Weighted cluster bounds for the t–J model on a chain with triangles and five sites per cell at n = 4/5

Spin-½ electrons move on an infinite one-dimensional lattice with sites A, B, C, D and E in each cell, and the operators c are projected so that no site is doubly occupied. Each cell's bonds, with the far end's cell offset in brackets, are of four types:
  α: A–C, A–D
  β: B–C, C–E, B–D(1), E–D(1)
  γ: B–E
  δ: C–D
Coordination numbers are 2 for A, 3 for B and E, and 4 for C and D.

  H = Σ_bonds [−t T_ij + J(S_i·S_j − (1/4) n_i n_j)],

with T_ij = Σ_σ (c†_iσ c_jσ + h.c.), n_i = n_i↑ + n_i↓ and S_i the spin at i. Here t = −1 and J = 0.4. There are n = 4/5 electrons per site, or 4 per cell, and e is the ground-state energy per site. How well do clusters of 2 to 10 sites bound e from below?

Bounds are rounded outwards (lower ones down, upper ones up), and levels are rounded down unless marked “about”; a tiny safety margin can shift even round values. Unless stated otherwise, gaps and percentages come from the printed numbers.

Single bonds. Sharing each site's terms equally among its bonds writes H − μ Σ n_i, with μ = 2, as a sum of two-site operators h.
  α, 2 per cell (1 = A, 2 = C): h = T_12 + 0.4 S_1·S_2 − 0.1 n_1 n_2 − n_1 − 0.5 n_2. With N = 0 to 2 electrons the lowest levels are 0, −0.75 − 0.25√17 ≥ −1.7808 and −1.9.
  β, 4 per cell (1 = B, 2 = C): h = T_12 + 0.4 S_1·S_2 − 0.1 n_1 n_2 − (2/3) n_1 − 0.5 n_2. The levels are 0, −7/12 − (1/12)√145 ≥ −1.5868 and −47/30.
  γ, 1 per cell (1 = B, 2 = E): h = T_12 + 0.4 S_1·S_2 − 0.1 n_1 n_2 − (2/3)(n_1 + n_2). The levels are 0, −5/3 and −26/15.
  δ, 1 per cell (1 = C, 2 = D): h = T_12 + 0.4 S_1·S_2 − 0.1 n_1 n_2 − 0.5(n_1 + n_2). The levels are 0, −1.5 and −1.4.
A cell has ⟨Σ n_i⟩ = 4, so e ≥ [2 × (−1.9) + 4 × (−1.5868) − 1.7334 − 1.5 + 2 × 4]/5 ≥ −1.0762.

Upper bounds come from trial states. Uncorrelated sites, filled at random, have energy −0.1024. A Fermi sea with one fixed spin direction on each site (a net spin of 0.20 per site) gives e ≤ −0.59678. Matrix-product states of bond dimension 16, 40 and 100 give e ≤ −0.69488, −0.69589 and −0.69599. A gap is the distance from a lower bound to −0.69599, relative to the energy −0.1024 + 0.69599 = 0.59359 gained over the uncorrelated sites.

Anderson's clusters. Averaging a ground state over the lattice's symmetries keeps its energy and gives equivalent terms equal means. The equivalent sites are B ~ E and C ~ D. So if a cluster operator h has the same total coefficient, for each type of term, as one cell of H − μ Σ n_i, then 5e − 4μ = ⟨h⟩, which is at least the lowest level λ of h over all sectors of particle number and Sᶻ. Each bound has its own best μ, and a cluster's means refer to a mixture of the lowest states of h with the right density. Several clusters (I, II, …) may share h, and then their λ add. In equal sharing, each of them counts once for every symmetric copy that it has per cell. The table gives the lower bound on e when each total is shared equally, and when the shares are optimized. Sites are named by position, so B1 is site B of cell 1.
row | sites | shape | bonds | largest sector | equal weights | optimized | gap | seconds
(a) | B0 C0 E0; A0 C0 D0 | triangle; triangle | 2β 1γ; 2α 1δ | 6 | −0.80007 | −0.79805 | 17% | 0.1
(b) | A0 B0 C0 E0; A0 B0 C0 D0 | triangle, one dangling site; triangle, one dangling site | 1α 2β 1γ; 2α 1β 1δ | 12 | −0.89018 | −0.79526 | 17% | 0.2
(c) | A0 B0 C0 D0; B0 C0 E0 D1 | triangle, one dangling site; two triangles | 2α 1β 1δ; 4β 1γ | 12 | −0.86141 | −0.76683 | 12% | 0.1
(d) | A0 B0 C0 D0 E0 | two triangles | 2α 2β 1γ 1δ | 30 | −0.83094 | −0.78665 | 15% | 0.1
(e) | A0 B0 C0 D0 E0 D1 | three triangles | 2α 4β 1γ 1δ | 90 | −0.73590 | −0.72063 | 4.2% | 0.2
(f) | B0 E0 A1 B1 C1 D1 E1 | three triangles | 2α 4β 2γ 1δ | 210 | −0.73825 | −0.73825 | 7.1% | 0.1
(g) | A0 B0 C0 D0 E0 A1 D1 | three triangles, one dangling site | 3α 4β 1γ 1δ | 210 | −0.74224 | −0.71770 | 3.7% | 0.4
(h) | A0 B0 C0 D0 E0 A1 C1 D1 | four triangles | 4α 4β 1γ 2δ | 560 | −0.72555 | −0.70960 | 2.3% | 0.5
(i) | B0 C0 E0 A1 B1 C1 D1 E1 D2 | five triangles | 2α 8β 2γ 1δ | 1680 | −0.73208 | −0.70584 | 1.7% | 1
(j) | A0 B0 C0 D0 E0 A1 B1 C1 D1 E1 | five triangles | 4α 6β 2γ 2δ | 4200 | −0.73488 | −0.70670 | 1.8% | 11
(k) | A0 B0 C0 E0 A1 B1 C1 D1 E1 D2 | five triangles, one dangling site | 3α 8β 2γ 1δ | 4200 | −0.74668 | −0.70557 | 1.6% | 9
With equal weights (b), (c), (d), (f), (g), (i), (j) and (k) each lose to some smaller cluster. Optimized, (e) with 6 sites beats every equal-weight row.

Number the sites as listed, from 1. Row (a) has bonds β 12 23, γ 13 in I and α 12 13, δ 23 in II. Its optimized weights, at μ = 2.19, round to
  h on I = 4(T_12 + T_23)/2 + T_13 + 1.6(S_1·S_2 + S_2·S_3)/2 + 0.4 S_1·S_3 − 0.4(n_1 n_2 + n_2 n_3)/2 − 0.1 n_1 n_3 − 4.38(n_1 + n_3)/2 − 2.15 n_2.
  h on II = 2(T_12 + T_13)/2 + T_23 + 0.8(S_1·S_2 + S_1·S_3)/2 + 0.4 S_2·S_3 − 0.2(n_1 n_2 + n_1 n_3)/2 − 0.1 n_2 n_3 − 2.19 n_1 − 2.23(n_2 + n_3)/2.
With 0, 1, 2, … electrons the lowest levels are about 0.00, −4.54, −7.729, −7.730 on I; 0.00, −2.91, −5.021, −5.020 on II. The proved minima give e ≥ [−7.73001 − 5.02147 + 2.19 × 4]/5 ≥ −0.79830. A separate certificate, not shown, has less rounded coefficients, and its own minima over all particle numbers give −0.79805.

Row (c) has bonds α 13 14, β 23, δ 34 in I and β 12 14 23 34, γ 13 in II. Its optimized weights, at μ = 2.03, round to
  h on I = 0.85 T_13 + 1.15 T_14 + T_34 + 0.4 S_1·S_3 + 0.4 S_1·S_4 + 0.4 S_3·S_4 − 0.28 n_1 n_3 + 0.08 n_1 n_4 + 1.15 n_2 n_3 − 0.1 n_3 n_4 − 2.03 n_1 − 1.15 n_2 − 2.01 n_3 − 1.45 n_4.
  h on II = 4(T_12 + T_14 + T_23 + T_34)/4 + T_13 + 1.6(S_1·S_2 + S_1·S_4 + S_2·S_3 + S_3·S_4)/4 + 0.4 S_1·S_3 − 1.55(n_1 n_2 + n_1 n_4 + n_2 n_3 + n_3 n_4)/4 − 0.1 n_1 n_3 − 2.91(n_1 + n_3)/2 − 0.6(n_2 + n_4)/2.
The levels are about 0.00, −2.94, −5.75, −6.094, −6.090 on I; 0.00, −2.46, −4.98, −5.862, −5.860 on II. The proved minima give e ≥ [−6.09424 − 5.86164 + 2.03 × 4]/5 ≥ −0.76718. A separate certificate with less rounded coefficients gives −0.76683.

Row (e) has bonds α 13 14, β 23 26 35 56, γ 25, δ 34. Its optimized weights, at μ = 1.39, round to
  h = 1.2 T_13 + 0.8 T_14 + 2.18(T_23 + T_35)/2 + 1.82(T_26 + T_56)/2 + T_25 + T_34 + 0.36 S_1·S_3 + 0.44 S_1·S_4 + (S_2·S_3 + S_3·S_5)/2 + 0.6(S_2·S_6 + S_5·S_6)/2 + 0.4 S_2·S_5 + 0.4 S_3·S_4 + 1.17 n_1 n_3 − 1.37 n_1 n_4 + 0.74(n_2 n_3 + n_3 n_5)/2 − 1.14(n_2 n_6 + n_5 n_6)/2 − 0.1 n_2 n_5 − 0.1 n_3 n_4 − 1.39 n_1 − 2.78(n_2 + n_5)/2 − 3.79 n_3 + 0.6 n_4 + 0.41 n_6.
The levels are about 0.00, −4.87, −6.88, −8.31, −9.163, −9.164, −8.78. The proved minimum gives e ≥ [−9.16402 + 1.39 × 4]/5 ≥ −0.72081. A separate certificate with less rounded coefficients gives −0.72063.

Row (i) has bonds α 46 47, β 12 17 23 37 56 59 68 89, γ 13 58, δ 67. In its certificate, at μ = 1.42, h is the sum over rows of the coefficient times the average of the operators.
operators | equal share | mean at equal shares (uncertified) | optimized coefficient, rounded
T_ij on β bonds, total 4:
  T_12, T_23, T_59, T_89 | 1/2 | −0.25 | 1.51
  T_17, T_37, T_56, T_68 | 1/2 | −0.28 | 2.49
S_i·S_j on β bonds, total 1.6:
  S_1·S_2, S_2·S_3, S_5·S_9, S_8·S_9 | 1/2 | −0.26 | 0.37
  S_1·S_7, S_3·S_7, S_5·S_6, S_6·S_8 | 1/2 | −0.17 | 1.23
n_i n_j on β bonds, total −0.4:
  n_1 n_2, n_2 n_3, n_5 n_9, n_8 n_9 | 1/2 | 0.70 | −1.55
  n_1 n_7, n_3 n_7, n_5 n_6, n_6 n_8 | 1/2 | 0.53 | 1.15
n_i on C and D, total −2.84:
  n_2, n_9 | 1/2 | 0.87 | 0.78
  n_6, n_7 | 1/2 | 0.67 | −3.62
The terms that leave no choice add 2(T_46 + T_47)/2 + (T_13 + T_58)/2 + T_67 + 0.8(S_4·S_6 + S_4·S_7)/2 − 0.2(n_4 n_6 + n_4 n_7)/2 + 0.4(S_1·S_3 + S_5·S_8)/2 − 0.1(n_1 n_3 + n_5 n_8)/2 + 0.4 S_6·S_7 − 0.1 n_6 n_7 − 1.42 n_4 − 2.84(n_1 + n_3 + n_5 + n_8)/4.
The levels are about 0.00, −3.09, −5.79, −6.76, −7.74, −8.62, −9.12, −9.209, −9.210, −8.76. The proved minimum gives e ≥ [−9.21032 + 1.42 × 4]/5 ≥ −0.70607. A separate certificate with less rounded coefficients gives −0.70584. Equal weights let ⟨n_2⟩ exceed ⟨n_6⟩ by 0.20, and the optimum brings both to about 0.75.

Reweighting (i) gains 0.02624, or 73% of its gap at equal weights. By the unrounded bounds of separate runs, reweighting only n_i gives 78% of that gain, only n_i n_j gives 67%, only S_i·S_j gives 20% and only T_ij gives 1%. Reweighting all but n_i gives 92%, all but n_i n_j gives 98%, all but S_i·S_j gives 93% and all but T_ij gives 94%.

The gap 0.00985 of (i) splits among the terms of H by the difference of their uncertified means:
term | coefficient per site | mean in the bound | in the best trial state | part of the gap
T_ij on α bonds | 0.4 | −0.3940 | −0.4335 | −0.0158
T_ij on β bonds | 0.8 | −0.3052 | −0.2711 | 0.0273
T_ij on γ bonds | 0.2 | −0.3377 | −0.3005 | 0.0074
T_ij on δ bonds | 0.2 | −0.4294 | −0.4490 | −0.0039
S_i·S_j on α bonds | 0.16 | 0.0025 | 0.0044 | 0.0003
n_i n_j on α bonds | −0.04 | 0.5857 | 0.5534 | 0.0013
S_i·S_j on β bonds | 0.32 | −0.1930 | −0.2239 | −0.0099
n_i n_j on β bonds | −0.08 | 0.5974 | 0.6139 | −0.0013
S_i·S_j on γ bonds | 0.08 | 0.1656 | 0.1749 | 0.0007
n_i n_j on γ bonds | −0.02 | 0.6624 | 0.6995 | −0.0007
S_i·S_j on δ bonds | 0.08 | −0.0975 | −0.0451 | 0.0042
n_i n_j on δ bonds | −0.02 | 0.5165 | 0.5023 | 0.0003

Result: −0.70557 ≤ e ≤ −0.69599, a gap of 1.6%. The lower bound comes from row (k), by a separate certificate that is not shown. The best mean-field energy found, −0.59678, is too high by 0.09921 to 0.10879.